Which solvable potential comes closest to a Song–Lin-type potential for strangeonium?

In the continuum in three dimensions, H = −2∇² + V(r), in GeV and GeV⁻¹, for two quarks of mass 0.5, with V(r) = −0.6/√r + 0.5√r. With n radial nodes, bound the levels (n = 0, ℓ = 3), (n = 1, ℓ = 2), (n = 0, ℓ = 4) and (n = 2, ℓ = 3) by pointwise comparison with solvable potentials. Errors, in brackets, are relative to the kinetic energy.

Bounds are rounded outwards (lower ones down, upper ones up). Errors and the gap come from the printed numbers.

Let U be V plus the centrifugal term. If U − W ≥ c everywhere, min–max puts each level above c plus W's level, and U − W ≤ c puts it below. Each c is proved in interval arithmetic, for rounded parameters. Only some of the forms tried are listed. On each side the last is the best, leaving aside any that barely improves on a simpler one. Errors are measured from the middle of the node count's interval.

For n = 0, ℓ = 3, U = −0.6/√r + 0.5√r + 24/r², and a validated node count gives 1.75060 < E < 1.75061, with a kinetic energy near 0.431.
- The Coulomb form, W = 2[s(s − 1)/r² − b/r], has the level 2[−b²/(2n + 2s)²]. With s = 4 and b = 3.65: W = 24/r² − 7.3/r and U − W ≥ 2.1104, tightest at r ≈ 8.7. Adding 2[−(3.65/8)²] ≈ −0.4163 gives E ≥ 1.694 (13%).
- The Pöschl–Teller form, W = 2[α²s(s − 1)/sinh²(αr) − α²b(b + 1) sech²(αr)], has the level 2[−α²(b − s − 2n)²] if b > s + 2n. With α = 0.075, s = 3.56 and b = 10.5: W = 0.102528/sinh²(0.075r) − 1.3584375 sech²(0.075r) and U − W ≥ 2.28926, tightest at r ≈ 6.4 and 11. Adding 2[−(0.075·6.94)²] ≈ −0.54184 gives E ≥ 1.7474 (0.74%).
- From below, the search found no gain from moving s away from 4 in the Coulomb form.
- The oscillator form, W = 2[s(s − 1)/r² + b²r²], has the level 2[b(4n + 2s + 1)]. With s = 4 and b = 0.0483: W = 24/r² + 0.00466578r² and U − W ≤ 0.9256, tightest at r ≈ 9.7. Adding 2[0.0483·9] ≈ 0.8694 gives E ≤ 1.795 (10%).
- The trigonometric Rosen–Morse form, W = 2[s(s − 1)α²/sin²(αr) − bα cot(αr)], has the level 2[−b²/(2n + 2s)² + α²(n + s)²] inside a wall at π/α. With α = 0.093, s = 4.96 and b = 4.2: W = 0.3397603968/sin²(0.093r) − 0.7812 cot(0.093r) and U − W ≤ 1.68659, tightest at r ≈ 6.4 and 12. Adding 2[0.46128² − (4.2/9.92)²] ≈ 0.06705 gives E ≤ 1.7537 (0.72%).
- From above, the search found no gain from moving s away from 4 in the oscillator form.
The gap is 1.5%. This is how far the two best curves lie from U:
r | 4.8 | 6.8 | 9.2 | 12 | 15
probability inside r | 2% | 15% | 49% | 84% | 98%
Pöschl–Teller, below | 0.01274 | 0.00023 | 0.00154 | 0.00040 | 0.01367
trigonometric Rosen–Morse, above | 0.01407 | 0.00023 | 0.00182 | 0.00008 | 0.01007

For n = 1, ℓ = 2, U = −0.6/√r + 0.5√r + 12/r², and a validated node count gives 1.8635 < E < 1.8636, with a kinetic energy near 0.452.
- Coulomb, with s = 3 and b = 3.66: W = 12/r² − 7.32/r and U − W ≥ 2.1127, tightest at r ≈ 8.7. Adding 2[−(3.66/8)²] ≈ −0.4186 gives E ≥ 1.694 (38%).
- Pöschl–Teller, with α = 0.077, s = 2.6 and b = 10.7: W = 0.04932928/sinh²(0.077r) − 1.48450302 sech²(0.077r) and U − W ≥ 2.294, tightest at r ≈ 4.5 and 13. Adding 2[−(0.077·6.1)²] ≈ −0.4412 gives E ≥ 1.852 (2.6%).
- Oscillator, with s = 3 and b = 0.0423: W = 12/r² + 0.00357858r² and U − W ≤ 1.0455, tightest at r ≈ 11. Adding 2[0.0423·11] ≈ 0.9306 gives E ≤ 1.977 (25%).
- Trigonometric Rosen–Morse, with α = 0.1, s = 3.89 and b = 3.58: W = 0.224842/sin²(0.1r) − 0.716 cot(0.1r) and U − W ≤ 1.6643, tightest at r ≈ 4.5 and 13. Adding 2[0.489² − (3.58/9.78)²] ≈ 0.2103 gives E ≤ 1.875 (2.5%).

For n = 0, ℓ = 4, U = −0.6/√r + 0.5√r + 40/r², and a validated node count gives 1.93773 < E < 1.93774, with a kinetic energy near 0.461.
- Coulomb, with s = 5 and b = 4.78: W = 40/r² − 9.56/r and U − W ≥ 2.3454, tightest at r ≈ 11. Adding 2[−(4.78/10)²] ≈ −0.4570 gives E ≥ 1.888 (11%).
- Pöschl–Teller, with α = 0.061, s = 4.45 and b = 13.6: W = 0.114253305/sinh²(0.061r) − 1.47768352 sech²(0.061r) and U − W ≥ 2.5586, tightest at r ≈ 8.0 and 14. Adding 2[−(0.061·9.15)²] ≈ −0.62306 gives E ≥ 1.9355 (0.48%).
- Oscillator, with s = 5 and b = 0.0421: W = 40/r² + 0.00354482r² and U − W ≤ 1.0499, tightest at r ≈ 12. Adding 2[0.0421·11] ≈ 0.9262 gives E ≤ 1.977 (8.5%).
- Trigonometric Rosen–Morse, with α = 0.079, s = 6.16 and b = 5.33: W = 0.3967478592/sin²(0.079r) − 0.84214 cot(0.079r) and U − W ≤ 1.84049, tightest at r ≈ 8.0 and 13. Adding 2[0.48664² − (5.33/12.32)²] ≈ 0.09930 gives E ≤ 1.9398 (0.45%).

For n = 2, ℓ = 3, U = −0.6/√r + 0.5√r + 24/r², and a validated node count gives 2.2780 < E < 2.2781, with a kinetic energy near 0.522.
- Coulomb, with s = 4 and b = 5.92: W = 24/r² − 11.84/r and U − W ≥ 2.545, tightest at r ≈ 12. Adding 2[−(5.92/12)²] ≈ −0.4868 gives E ≥ 2.058 (42%).
- Pöschl–Teller, with α = 0.056, s = 3.5 and b = 16.2: W = 0.05488/sinh²(0.056r) − 1.74763008 sech²(0.056r) and U − W ≥ 2.7392, tightest at r ≈ 19. Adding 2[−(0.056·8.7)²] ≈ −0.4747 gives E ≥ 2.264 (2.7%).
- Oscillator, with s = 4 and b = 0.0318: W = 24/r² + 0.00202248r² and U − W ≤ 1.3328, tightest at r ≈ 16. Adding 2[0.0318·17] ≈ 1.0812 gives E ≤ 2.414 (26%).
- Trigonometric Rosen–Morse, with α = 0.072, s = 5.36 and b = 5.63: W = 0.2422960128/sin²(0.072r) − 0.81072 cot(0.072r) and U − W ≤ 2.0228, tightest at r ≈ 5.9 and 19. Adding 2[0.52992² − (5.63/14.72)²] ≈ 0.2691 gives E ≤ 2.292 (2.7%).

By these comparisons, the step from (n = 0, ℓ = 3) up to (n = 1, ℓ = 2) is between 0.098 and 0.128, which proves their order.